Classical Heisenberg spins on the bcc lattice, with J₁, J₂ and J₃

The infinite bcc lattice consists of the integer points (x, y, z) with all three coordinates even or all odd, with metric R² = x² + y² + z². Each site has a classical unit vector S in three dimensions, and H = Σ J Sᵢ·Sⱼ, counting each pair once, with couplings labelled by symmetry class.

class | R² | example | pairs per site
1 | 3 | (0,0,0) to (1,1,1) | 4
2 | 4 | (0,0,0) to (2,0,0) | 3
3 | 8 | (0,0,0) to (2,2,0) | 6

Bound the ground-state energy per site, E₀, for (J₁, J₂, J₃) = (6, 5, −1), (2, 2, 1), (12, −7, 6) and (5, 2, 2).

Decimal bounds are rounded outwards (lower ones down, upper ones up). Gaps come from the printed bounds.

The Luttinger–Tisza method relaxes |S| = 1 on every site to ⟨|S|²⟩ = 1 on average. The energy is then a quadratic form in Fourier modes, so E₀ ≥ min λ(k), where λ is Λ = ½ Σ J e^(ik·r), summed over the separations r. Here k·r = ux + vy + wz.
Λ = 4J₁ cos u cos v cos w + J₂(cos 2u + cos 2v + cos 2w) + 2J₃(cos 2u cos 2v + cos 2u cos 2w + cos 2v cos 2w)

Symmetric points of the zone give:
k₁ = (0°, 0°, 0°): 4J₁ + 3J₂ + 6J₃
k₂ = (180°, 0°, 0°): 3J₂ + 6J₃ − 4J₁
k₃ = (90°, 90°, 0°): −J₂ − 2J₃
k₄ = (90°, 90°, 90°): 6J₃ − 3J₂

For (6, 5, −1), in terms of each class's mean C = ⟨Sᵢ·Sⱼ⟩, the energy per site is E = 24C₁ + 15C₂ − 6C₃ ≥ −45. A squared sum of the spins a, b, c, … of a cluster is never negative, and averaging it over the cluster's symmetry images constrains these means. Brackets give the classes of its pairs. Elaborate squares can do better than simple ones, but are listed only where they match the best bound from λ.
On the tetrahedron a (0,0,0), b (2,0,0), c (1,−1,1), d (1,1,1) [ac, ad, bc, bd in class 1; ab, cd in 2], ⟨|a + b + c + d|²⟩ = 4 + 8C₁ + 4C₂, so L₁ = 1 + 2C₁ + C₂ ≥ 0. So E + 21 = 12L₁ + 3(1 + C₂) + 6(1 − C₃) ≥ 0.
In floating point, λ = 33, −15, −3, −21 at the symmetric points. The least found is −21, at k₄.
Coplanar spins at azimuth k·r on the site at r, with k = (90°, 90°, 90°), all at polar angle 90° (as whenever none is given), have C = (0, −1, 1) and E = −21. So E₀ = −21. Relative to the size of the upper bound, the gaps were 114% (bonds) and 0 (squares). The lower bound used only ⟨|S|²⟩ = 1, so it holds for every mode. The uniform mode has eigenvalue 33, so at magnetization M, E ≥ −21 + 54M², and a field h ≥ 108, which adds −hM, saturates the spins.

For (2, 2, 1), E = 8C₁ + 6C₂ + 6C₃ ≥ −20.
On the octahedron a (1,1,−1), b (0,0,0), c (2,0,0), d (0,2,0), e (2,2,0), f (1,1,1) [ab, ac, ad, ae, bf, cf, df, ef in 1; af, bc, bd, ce, de in 2; be, cd in 3], ⟨|a + b + c + d + e + f|²⟩ = 6 + 16C₁ + 10C₂ + 4C₃, so L₂ = 3 + 8C₁ + 5C₂ + 2C₃ ≥ 0.
On the square a (0,0,0), b (2,0,0), c (0,2,0), d (2,2,0) [ab, ac, bd, cd in 2; ad, bc in 3], ⟨|a + b + c + d|²⟩ = 4 + 8C₂ + 4C₃, so L₃ = 1 + 2C₂ + C₃ ≥ 0.
On the regular tetrahedron a (0,0,0), b (2,2,0), c (2,0,2), d (0,2,2) [all pairs in class 3], ⟨|a + b + c + d|²⟩ = 4 + 12C₃, so L₄ = 1 + 3C₃ ≥ 0. So E + 14/3 = L₂ + (1/2)L₃ + (7/6)L₄ ≥ 0.
Here λ = 20, 4, −4, 0 at the symmetric points. The least found is −4, at k₃. A grid of N steps along each reciprocal period misses at most B(2π/N)²/8, where B sums bounds on Λ's second derivatives in those phases. With B = 48, the grids N = 8, 64, 8192 (refined only where needed, in interval arithmetic) each have the least λ = −4, and so prove E₀ ≥ −7.8, −4.058, −4.0001, in 1 s.
Collinear spins with k = (90°, 90°, 0°) have C = (0, −1/3, −1/3) and E = −4. So −4.0001 ≤ E₀ ≤ −4. The gaps were 400% (bonds), 17% (squares) and 0.0025% (Luttinger–Tisza, all from the grid and rounding).

For (12, −7, 6), E = 48C₁ − 21C₂ + 36C₃ ≥ −105.
On the tetrahedron a (2,0,0), b (0,2,0), c (1,1,1), d (0,0,2) [ac, bc, cd in 1; ab, ad, bd in 3], L₅ = ⟨|a + b + 2c + d|²⟩ = 7 + 12C₁ + 6C₃ ≥ 0.
On the sites of L₃, ⟨|a − b − c + d|²⟩ = 4 − 8C₂ + 4C₃, so L₆ = 1 − 2C₂ + C₃ ≥ 0.
On the centred tetrahedron a (0,0,0), b (2,2,0), c (1,1,1), d (2,0,2), e (0,2,2) [ac, bc, cd, ce in 1; ab, ad, ae, bd, be, de in 3], ⟨|a + b + 2c + d + e|²⟩ = 8 + 16C₁ + 12C₃, so L₇ = 2 + 4C₁ + 3C₃ ≥ 0. So E + 38 = (7/2)L₅ + (21/2)L₆ + (3/2)L₇ ≥ 0.
Here λ = 63, −33, −5, 57 at the symmetric points. A numerical search suggests the line k = (q, 0, 0). Along it, with t = cos q, λ = 34t² + 48t − 19, which is least at t = −12/17, where it is −611/17. The least found is −35.9412, at k = (134.9°, 0°, 0°). With B = 258, the grids N = 8, 64, 8192 have the least λ = −35.9411, −35.9411, −35.94118, and so prove E₀ ≥ −55.9, −36.26, −35.9412, in 0.4 s.
Coplanar spins with k = (134.9°, 0°, 0°) have C = (−0.7058716, 0.6655031, 0.3310062) and E ≤ −35.9411. So −35.9412 ≤ E₀ ≤ −35.9411. The gaps were 192% (bonds), 5.7% (squares) and 0.00028% (Luttinger–Tisza, all from the grid and rounding).

For (5, 2, 2), E = 20C₁ + 6C₂ + 12C₃ ≥ −38.
On the sites of L₇, L₈ = ⟨|a + b + c + d + e|²⟩ = 5 + 8C₁ + 12C₃ ≥ 0. So E + 91/10 = (6/5)L₂ + 2L₇ + (3/10)L₈ ≥ 0.
Here λ = 38, −2, −6, 6 at the symmetric points. A numerical search suggests the line k = (q, 180° − q, 0). Along it, with t = cos 2q, λ = 4t² + 2t − 8, which is least at t = −1/4, where it is −33/4. The least found is −33/4, at k = (127.8°, 52.2°, 0°). With B = 90, the grids N = 8, 64, 8192 have the least λ = −8, −8.2435, −8.2500, and so prove E₀ ≥ −15.0, −8.36, −8.2501, in 0.5 s.
Coplanar spins with k = (127.8°, 0°, 52.2°) have C = (−0.375655, 0.167540, −0.145178) and E ≤ −8.2499. So −8.2501 ≤ E₀ ≤ −8.2499. The gaps were 361% (bonds), 10% (squares) and 0.0024% (Luttinger–Tisza, all from the grid and rounding).